Moment hierarchy for a compass–Heisenberg-type model on the NbO net, K = (1, 1), J = −0.1

Spins 1/2 with Pauli matrices σ = (X, Y, Z) sit on the infinite NbO net (a cubic net of square-planar sites). Its 3D cell has three sites (A1, A2, B), and B(−1,−1,0) is B shifted by (−1,−1,0) cells. Each cell's six bonds form two symmetry classes:
class 1, K₁ = 1: x-bonds A1–B, A1–B(−1,−1,0); y-bonds A2–B, A2–B(0,−1,−1) (making sheets)
class 2, K₂ = 1: x-bond A1–A2(−1,0,0); y-bond A1–A2(0,0,1) (making chains)
H = Σ K σᵞᵢσᵞⱼ + J Σ σᵢ·σⱼ counts each bond once, with J = −0.1. Here γ is the bond's own axis. Bound the ground-state energy per site, e.

Bounds and proved ranges are rounded outwards (lower ends down, upper ends up). Gaps and percentages come from the printed numbers.

Let k₁, k₂ be the means of ⟨σᵞσᵞ⟩ over each class and c₁, c₂ those of ⟨σ·σ⟩ over each class. Then e = (4/3)k₁ + (2/3)k₂ − (2/15)c₁ − (1/15)c₂. A symmetry that permutes the bonds' axes permutes X, Y and Z with them, by a rotation that includes time reversal if the permutation is odd. One bond is diagonal in Bell states, with levels −0.7, −1.1, 0.9, 0.9. Term by term, e ≥ −2 × 1.1 = −2.2000.

Any state bounds e from above. These repeat a unit along the given cell vectors, perhaps with commuting or disjoint gates on top, so that interval arithmetic can evaluate them on the infinite lattice.
optimized unit | repeated by | e ≤
twelve unentangled spins | (2,0,2) (1,1,0) (0,1,1) | −1.0303
twelve spins with 24 commuting gates exp(−iθSᶻSᶻ), one a bond, in local axes | (2,0,2) (1,1,0) (0,1,1) | −1.0919
one 12-site cluster | (2,0,2) (1,1,0) (0,1,1) | −1.0663
one 12-site cluster joined by three 4-site gates | (2,0,2) (1,1,0) (0,1,1) | −1.0868

The matrix ⟨P†Q⟩ over any list of operators is positive semidefinite in every state. A ground state averaged over symmetries keeps its energy, so entries can be equated under translations and 8 point operations, and many vanish or coincide by spin symmetries and time reversal. Optimizing over the remaining entries, or moments, is a semidefinite program, whose dual certificate is verified in interval arithmetic. Lists are centred on A1 and B, with 1 included, and reach is the sum of an operator's sites' distances from the centre, in bonds. For example, with A1, B, A2(−1,0,0), A2(0,0,1) as sites 0 to 3, the matrix's real part includes
P \ Q | X₀ | X₁ | X₂ | iZ₀Y₂ | iZ₀Y₃
X₀ | 1 | k₁ | k₂ | ⟨Y₀Y₂⟩ | k₂
X₁ | k₁ | 1 | ⟨X₁X₂⟩ | 0 | 0
X₂ | k₂ | ⟨X₁X₂⟩ | 1 | −⟨Z₀Z₂⟩ | 0
iZ₀Y₂ | ⟨Y₀Y₂⟩ | 0 | −⟨Z₀Z₂⟩ | 1 | ⟨Y₂Y₃⟩
iZ₀Y₃ | k₂ | 0 | 0 | ⟨Y₂Y₃⟩ | 1

rung | operators added (how many at each centre) | moments | e ≥ | relative gap to −1.0919 | uncertified k₁, k₂, c₁, c₂ | seconds
1 | X, Y, Z to reach 1 (15+15); H's own bond strings to reach 1 (12+12) | 23 | −1.3478 | 23% | −0.68, −0.65, −0.06, 0.19 | <0.1
2 | X, Y, Z to reach 2 (51+51) | 101 | −1.3475 | 23% | −0.68, −0.66, −0.09, 0.15 | <0.1
3 | other Pauli strings on bonds to reach 1 (24+24) | 101 | −1.2417 | 14% | −0.64, −0.61, −0.14, −0.01 | <0.1
4 | products of spins two steps apart to reach 2 (162+162) | 778 | −1.2245 | 12% | −0.64, −0.60, −0.22, 0.04 | 0.6
5 | three-spin products to reach 2 (162+162) | 778 | −1.2131 | 11% | −0.63, −0.60, −0.23, −0.01 | 0.5
6 | H's own bond strings to reach 3 (48+48); other Pauli strings on bonds to reach 3 (96+96); three-spin products to reach 3 (486+486) | 2764 | −1.1785 | 7.9% | −0.63, −0.57, −0.26, −0.06 | 9
Three-spin products live on connected triples.

Starting from rung 5's −1.2131, each group of operators is either dropped or extended by one shell, and the extensions' gains were used to choose rung 6:
operators | e ≥ if dropped | next reach (how many) | moments | e ≥ if extended
X, Y, Z | −1.2131 | 3 (135+135) | 2741 | −1.1908
H's own bond strings | −1.2131 | 3 (48+48) | 1664 | −1.2085
other Pauli strings on bonds | −1.2131 | 3 (96+96) | 1914 | −1.1896
products of spins two steps apart | −1.2271 | not run | – | –
three-spin products | −1.2245 | 3 (486+486) | 2764 | −1.1788
Dropping products of spins two steps apart costs most, 0.014 or 12% of that rung's gap. Of the extensions that were run, that of three-spin products gains most, 0.0343 or 28% of that rung's gap. Adding other Pauli strings on bonds gained 0.1058 at first, but none of that is lost by dropping them now.

Rung 6 raises the −2.2000 found by hand to −1.1785, with a separate certificate that isn't printed. So −1.1785 ≤ e ≤ −1.0919, which is 0.0616 to 0.1482 below the unentangled state's −1.0303. Diagonalizing 12 sites with periods (1,2,0) (1,1,2) (1,0,0) gives an uncertified −1.1350. Minimizing and maximizing a mean under rung 5 and e ≤ −1.0919 bounds it too.
symmetry-averaged mean | rung 6, uncertified | best trial state | proved range
k₁ | −0.626 | −0.594 | −0.689 to −0.475
k₂ | −0.573 | −0.506 | −0.672 to −0.317
c₁ | −0.257 | −0.344 | not run
c₂ | −0.057 | 0.125 | −1.547 to 0.569

At other values of J, rung 5 and a state with commuting gates, its repeating unit and angles chosen afresh for each row, give these bounds, beside the rung's uncertified means:
J | e ≥ | e ≤ | relative gap | k₁ | k₂ | c₁ | c₂
−0.7 | −1.6854 | −1.6153 | 4.3% | −0.29 | −0.30 | 0.79 | 0.78
−0.5 | −1.4034 | −1.2789 | 9.7% | −0.40 | −0.40 | 0.60 | 0.60
−0.3 | −1.2355 | −1.0714 | 15% | −0.55 | −0.53 | 0.22 | 0.28
0.1 | −1.4887 | −1.3781 | 8.0% | −0.63 | −0.59 | −1.21 | −1.30
0.3 | −2.0135 | −1.8628 | 8.1% | −0.61 | −0.58 | −1.33 | −1.38
0.7 | −3.1127 | −2.8651 | 8.6% | −0.59 | −0.57 | −1.38 | −1.41